Three strictly correlated electrons in a dot of 13 squares

In the continuous plane, the density ρ is constant on unit squares, listed with their lowest corners: A (1,0) 0.35, B (0,1) 0.1, C (1,1) 0.3, D (2,1) 0.15, E (3,1) 0.2, F (0,2) 0.15, G (1,2) 0.2, H (2,2) 0.15, J (3,2) 0.2, K (1,3) 0.35, L (2,3) 0.35, M (3,3) 0.2, P (2,4) 0.3. Pairs at distance d repel with w = 1/d. V is the least mean repulsion of any plan, a joint distribution of the 3 positions with density ρ.

Bounds on V are rounded outwards (lower ones down, upper ones up). Gaps come from the printed numbers.

With ∫rρ = (6.4, 7.55) and ∫r²ρ = 39.800, the mean d² of a pair is at most (39.800 − 97.963/3) ≈ 7.146, which would need a fixed centre of mass. As w is falling and convex in d², V ≥ 1.122.

A plan on cell centres becomes a continuous one, with the same distances, when all particles slide together across their cells. This one gives V ≤ 1.289:
probability | cells | d² | repulsion, rounded
0.1 | AGL | 4, 10, 2 | 0.500 + 0.316 + 0.707 = 1.523
0.15 | AHP | 5, 17, 4 | 0.447 + 0.243 + 0.500 = 1.190
0.1 | AJK | 8, 9, 5 | 0.354 + 0.333 + 0.447 = 1.134
0.1 | BEL | 9, 8, 5 | 0.333 + 0.354 + 0.447 = 1.134
0.05 | CJK | 5, 4, 5 | 0.447 + 0.500 + 0.447 = 1.394
0.05 | CJP | 5, 10, 5 | 0.447 + 0.316 + 0.447 = 1.210
0.2 | CKM | 4, 8, 4 | 0.500 + 0.354 + 0.500 = 1.354
0.15 | DFL | 5, 4, 5 | 0.447 + 0.500 + 0.447 = 1.394
0.1 | EGP | 5, 10, 5 | 0.447 + 0.316 + 0.447 = 1.210

For a lower bound, take any plan and round each coordinate up or down at random, independently and without bias, to a mesh of spacing h. That adds a variance of h²/6 on average, so if w″ ≤ κ the repulsion rises by at most κh²/6 for each pair and axis, or κh² in all. Lowering 1/d to (3c² − d²)/(2c³) for d < c makes κ = 2/c³. Whatever the plan, each cell's weight goes equally to its corners, giving node occupations m. So for any potential u on the nodes, the rounded plan costs at least the mesh bound, Σmu + min(repulsion − Σu), minimized over all their configurations. For h = 1 and c = 2.5, with an optimal u rounded:
y = 0, x = 1, 2: m = 0.0875, 0.0875; u = 0, 0.04
y = 1, x = 0, 1, 2, 3, 4: m = 0.025, 0.1875, 0.2, 0.0875, 0.05; u = 0.037, 0.2, 0.268, 0.199, 0.058
y = 2, x = 0, 1, 2, 3, 4: m = 0.0625, 0.1875, 0.2, 0.175, 0.1; u = 0.131, 0.341, 0.433, 0.363, 0.153
y = 3, x = 0, 1, 2, 3, 4: m = 0.0375, 0.175, 0.2625, 0.225, 0.1; u = 0.131, 0.341, 0.438, 0.373, 0.167
y = 4, x = 1, 2, 3, 4: m = 0.0875, 0.25, 0.2125, 0.05; u = 0.2, 0.282, 0.237, 0.074
y = 5, x = 2, 3: m = 0.075, 0.075; u = 0.05, 0.015
Rounded down, Σmu is 0.7805 and the minimum is 0.3498, with particles at (3, 1), (1, 2) and (3, 4).

Finer meshes, with upper bounds from sliding plans across cells of side h (the best of which stands for V in gap/V), give
h | nodes | c | mesh bound | κh², rounded up | V ≥ | V ≤ | gap/V | time
1 | 23 | 2.5 | 1.130 | 0.128 | 1.002 | 1.289 | 23% | 0.02 s
1/2 | 71 | 2.3 | 1.180 | 0.042 | 1.138 | 1.245 | 8.7% | 0.09 s
1/3 | 145 | 2.2 | 1.195 | 0.021 | 1.174 | 1.236 | 5.0% | 0.5 s
1/4 | 245 | 2.1 | 1.205 | 0.014 | 1.191 | 1.232 | 3.3% | 2 s
1/6 | 523 | 2 | 1.2148 | 0.0070 | 1.2078 | 1.2295 | 1.8% | 17 s

Averages over the finest plan (uncertified):
one electron in | the others' centre | nearest neighbour
A, around (1.5, 0.5) | (2.4, 3.3) | 2.5
B, around (0.5, 1.5) | (2.6, 2.8) | 2.4
C, around (1.5, 1.5) | (2.7, 3.3) | 2.2
D, around (2.5, 1.5) | (1.7, 3.2) | 2.1
E, around (3.5, 1.5) | (1.7, 2.9) | 2.3
F, around (0.5, 2.5) | (2.7, 2.5) | 2.3
G, around (1.5, 2.5) | (2.6, 2.4) | 2.0
H, around (2.5, 2.5) | (1.7, 2.7) | 2.1
J, around (3.5, 2.5) | (1.5, 2.5) | 2.1
K, around (1.5, 3.5) | (2.5, 2.0) | 2.1
L, around (2.5, 3.5) | (1.9, 1.9) | 2.1
M, around (3.5, 3.5) | (1.6, 2.1) | 2.1
P, around (2.5, 4.5) | (1.9, 1.8) | 2.2